Moment bounds for two spin-1 ions joined by two ligands at 105°

The cluster has eight orbitals and 12 electrons, with model parameters in eV:
- ions A and B: orbitals d₁ and d₂ at ε = −6; U = 6, J = 1
- ligands L and M: orbitals x and y at ε = −8; U = 4, J = 0.8
Each atom has Σ εᵢnᵢ + U Σ nᵢ↑nᵢ↓, plus Kanamori's (U − 5J/2)nᵢnⱼ − 2J Sᵢ·Sⱼ + J(c†ᵢ↑c†ᵢ↓cⱼ↓cⱼ↑ + h.c.) for each pair of its orbitals. The hopping −t Σσ (c†ᵢσ cⱼσ + h.c.) has t = 0.79 for A(d₁)–L(x) and A(d₁)–M(x); t = −0.79 for B(d₁)–L(x) and B(d₁)–M(x); t = 0.61 for A(d₁)–L(y), B(d₁)–L(y), A(d₁)–M(y) and B(d₁)–M(y); t = −0.1 for A(d₁)–B(d₁).

E(S) is this finite model's lowest energy with total spin S, measured from −50 eV, the rounded minimum without hopping. Do high-degree operators on single atoms or bilinears between atoms give the better lower bound?

Bounds are rounded outwards (lower ones down, upper ones up). Gaps and percentages come from the printed numbers, and those marked ≤ are rounded up.

Writing n(s) for n electrons with spin s, the interacting atoms have these lowest energies at and near their fillings:
- A and B: 1(1/2) at −6; 2(0) at −7; 2(1) at −9; 3(1/2) at −5
- L and M: 2(0) at −12.8; 2(1) at −14.4; 3(1/2) at −16; 4(0) at −16

Without hopping, a lowest state has 2(1) on A, 4(0) on L, 4(0) on M and 2(1) on B, at −9 − 16 − 16 − 9. With it, numerical eigenvectors give E(0) ≤ −0.88692, E(1) ≤ −0.88796 and E(2) ≤ −0.89002. For certified lower bounds we minimize ⟨H⟩ over symmetric moments that make ⟨X†Y⟩ positive semidefinite for X and Y in one list for the whole cluster, in a state annihilated by Σnᵢ − 12, by the total Sᶻ − S and S⁺, and by operators that lead to an impossible sector. The list always has 1, c, c† and the bilinears within each atom.

One route adds the bilinears between atoms, which gives the D, Q and G conditions. The other makes each interacting atom's density matrix positive, and adds the spin-½ parts of its cubic operators c†cc and quintic ones c†c†ccc, with adjoints, in which just one orbital, a hopping one, appears an odd number of times. For example, with A's orbitals numbered in order, the commutator of c₁↑ with that atom's energy is −6c₁↑ + 6n₁↓c₁↑ + 3n₂↑c₁↑ + 4n₂↓c₁↑ − S⁻₂c₁↓ + c†₁↓c₂↓c₂↑. Spin dressing adds Sᶻc↑ + S⁻c↓, with an ion's spin and another atom's hopping electron.

constraints | moments for each S | seconds | E(0) ≥ | E(1) ≥ | E(2) ≥ | gap/|E(1)|
atomic density matrices | 111, 225, 225 | 0.4 | −1.035 | −1.021 | −0.8954 | 15%
those + cubic | 283, 569, 569 | 2.3 | −0.9566 | −0.9356 | −0.89009 | 5.4%
those + cubic + quintic | 679, 1361, 1361 | 15 | −0.9479 | −0.9333 | −0.89009 | 5.1%
DQG | 289, 696, 696 | 3.2 | −0.8882 | −0.88799 | −0.89003 | ≤0.01%
DQG + atomic density matrices | 299, 713, 713 | 8.4 | −0.8882 | −0.88799 | −0.89003 | ≤0.01%
both routes | 811, 1737, 1737 | 45 | −0.8881 | −0.88798 | −0.89003 | ≤0.01%
both + spin dressing | 998, 2137, 2137 | 77 | −0.88710 | −0.88798 | −0.89003 | ≤0.01%

For the triplet, which hopping takes down to −0.888 eV, DQG ends within 0.03 meV, while the atomic route leaves 45.34 meV. The trial states put the triplet 2.06 meV above the quintet, and the table proves at least 2.04 meV. These are some uncertified optimal moments for S = 1, each rounded on its own, where a hop is Σσ (c†c + h.c.).

mean of | first row | with cubic | DQG | last row | trial state, symmetrized
electrons in A(d₁) | 1.000 | 1.056 | 1.089 | 1.089 | 1.089
electrons in A(d₂) | 1.139 | 1.048 | 1.000 | 1.000 | 1.000
electrons in L(x) | 1.886 | 1.934 | 1.944 | 1.944 | 1.944
electrons in L(y) | 1.975 | 1.962 | 1.967 | 1.967 | 1.967
electrons in B(d₁) | 1.000 | 1.056 | 1.089 | 1.089 | 1.089
electrons in B(d₂) | 1.139 | 1.048 | 1.000 | 1.000 | 1.000
spin squared on A | 1.826 | 1.870 | 1.889 | 1.889 | 1.889
spin squared on B | 1.826 | 1.870 | 1.889 | 1.889 | 1.889
hop A(d₁)–L(x) | 0.577 | 0.354 | 0.318 | 0.318 | 0.318
hop A(d₁)–L(y) | 0.164 | 0.266 | 0.245 | 0.245 | 0.245
hop A(d₁)–B(d₁) | 0.932 | 0.026 | 0.006 | 0.005 | 0.005
hop L(x)–B(d₁) | −0.577 | −0.354 | −0.318 | −0.318 | −0.318
spin product of A and B | −0.814 | −0.871 | −0.913 | −0.913 | −0.913

Scaling every hopping changes the comparison as follows.

S | factor | E(S) ≤ | with cubic | gap | DQG | gap
0 | 0.25 | −0.061817 | −0.06233 | 0.83% | −0.061822 | ≤0.01%
0 | 0.5 | −0.24089 | −0.2470 | 2.5% | −0.24109 | 0.083%
0 | 2 | −2.8842 | −3.415 | 18% | −2.8869 | 0.094%
0 | 4 | −12.0410 | −12.194 | 1.3% | −12.0521 | 0.092%
1 | 0.25 | −0.061816 | −0.06226 | 0.72% | −0.061818 | ≤0.01%
1 | 0.5 | −0.24110 | −0.2455 | 1.8% | −0.24111 | ≤0.01%
1 | 2 | −2.88191 | −3.300 | 15% | −2.88239 | 0.017%
1 | 4 | −10.0862 | −10.420 | 3.3% | −10.0967 | 0.10%
2 | 0.25 | −0.061815 | −0.061817 | ≤0.01% | −0.061817 | ≤0.01%
2 | 0.5 | −0.24151 | −0.24152 | ≤0.01% | −0.24152 | ≤0.01%
2 | 2 | −2.87714 | −2.87767 | 0.018% | −2.87715 | ≤0.01%
2 | 4 | −7.84629 | −7.8476 | 0.017% | −7.84630 | ≤0.01%